Stretching zero-point energy of formyl chloride

Consider the 3 bonds of formyl chloride (SMILES O=CCl), leaving out all other motion: 1 is C–O (1.178 Å, a = 2.28 Å⁻¹); 2 is C–Cl (1.784 Å, a = 1.71 Å⁻¹); 3 is C–H (1.095 Å, a = 1.98 Å⁻¹). With Δrᵢ a bond's extension and aᵢ its Morse parameter, let xᵢ = aᵢΔrᵢ ∈ ℝ, pᵢ = −i∂/∂xᵢ and yᵢ = 1 − exp(−xᵢ). Wilson's kinetic matrix and B3LYP/def2-TZVPP force constants, rounded and without couplings under 0.4%, give symmetric matrices g and f. In cm⁻¹, H = p·gp + y·fy, with

p·gp = 12.8p₁² + 5.52p₂² + 71.1p₃² − 6.1p₁p₂ − 7.6p₁p₃ − 3.2p₂p₃,
y·fy = 72200y₁² + 22700y₂² + 32900y₃² + 16000y₁y₂ + 4200y₁y₃ + 2100y₂y₃.

Bound its lowest eigenvalue E. All claims are about this model, not about experiment.

Bounds, including any figure marked "at least", are rounded outwards (lower ones down, upper ones up); within lower bounds, ε and d·η/2 are rounded up, and the bonds' energies down, while the full N is shrunk slightly. The percentages below come from the printed numbers.

Uncoupled, each bond would be a Morse oscillator with energy √(gᵢᵢfᵢᵢ) − gᵢᵢ/4, in all 958.132 + 352.603 + 1511.666 = 2822.401. Since |2gᵢⱼpᵢpⱼ| ≤ ε(gᵢᵢpᵢ² + gⱼⱼpⱼ²) for ε = |gᵢⱼ|/√(gᵢᵢgⱼⱼ), and likewise for f, paying for the cross terms leaves the shares (0.511, 0.556, 0.793) of the gᵢᵢ and (0.758, 0.763, 0.917) of the fᵢᵢ. So E ≥ 596.66 + 229.79 + 1290.13 = 2116.58, and with one quantum in bond 2 the next level is at least 2571.56.

Completing a square with any vector field F(x) gives p·gp ≥ div F − F·g⁻¹F. Take F = N(y − η) for a matrix N with diagonal d, so that div F = Σdᵢ(1 − yᵢ), and put η = f⁻¹d/2. What remains is a quadratic form, and

E ≥ tr N − d·η/2 whenever f − Nᵀg⁻¹N ⪰ 0.

For N = diag(798.7, 265, 1429.4) that matrix has the pivots 13200, 6990, 1.47, and E ≥ 2493.1 − 17.50. The choice N = √(gf) makes the matrix vanish. Its trace is half the sum of the harmonic frequencies 652.2, 1870.9, 3058.8, which before their rounding is at least 2790.97. It has d = (944.90, 320.48, 1525.59) and η = (0.00543, 0.00410, 0.0227), whose unrounded values give d·η/2 ≤ 20.55. A rounded version that passes the test exactly is N = [944.88, 23.22, −40.72; −143.18, 320.47, −32; −55.51, 5, 1525.55], which gives 2770.35.

From above, take the product of exp(−bᵢ(1 − mᵢ)xᵢ + bᵢyᵢ), with b = (75.1, 64.13, 21.51) and means ⟨y⟩ = m = (0.00546, 0.00482, 0.0227). Its energy is 1401.48 (kinetic) + 1401.60 (variances) + 20.80 (m·fm). Ritz's method multiplies it by polynomials in y. Each distance below is to the best opposite bound, 2770.42 or 2770.59, relative to the anharmonic correction 20.55.

method | bound | distance | time
N diagonal | ≥ 2475.60 | 1440% | 20 ms
N full (9 entries) | ≥ 2770.42 | 0.83% | 3 ms
degree 0 (1 function) | ≤ 2823.9 | 260% | 20 ms
degree 2 (10 functions) | ≤ 2773.1 | 13% | 10 ms
degree 4 (35 functions) | ≤ 2770.72 | 1.5% | 20 ms
degree 6 (84 functions) | ≤ 2770.60 | 0.88% | 20 ms
degree 8 (165 functions) | ≤ 2770.59 | 0.83% | 30 ms

Temple's inequality cannot start, since 2571.56 is 199 below the trial energy. So 2770.42 ≤ E ≤ 2770.59 for formyl chloride, and the uncoupled value is too high by at least 51.

Forcing some entries of N to zero, and maximizing its trace again, shows what the 3 kinds of pair with the largest |NᵢⱼNⱼᵢ| are worth; the loss is the fall in the lower bound. Couplings are relative to the geometric mean of the diagonal, and the correlation of the y's is the Ritz state's.

pairs | bonds | in g | in f | correlation | loss
(1,2) | C–O, C–Cl | −0.363 | 0.198 | −0.252 | 120
(1,3) | C–O, C–H | −0.126 | 0.043 | −0.079 | 88
(2,3) | C–Cl, C–H | −0.081 | 0.038 | −0.046 | 33

For other masses, recalculate the full N, and the Ritz value at degree 8 with b and m adapted to the new g. A deuteron on bond 3 makes g₃₃ = 38.34 and 2366.24 ≤ E ≤ 2366.43.

Gaps and ratios use the printed bounds unless stated. Intermediate decimals and uncertified values are each rounded from full precision. The final lower bound is that of the full N, kept to eight decimals. The rounded N that is printed proves less.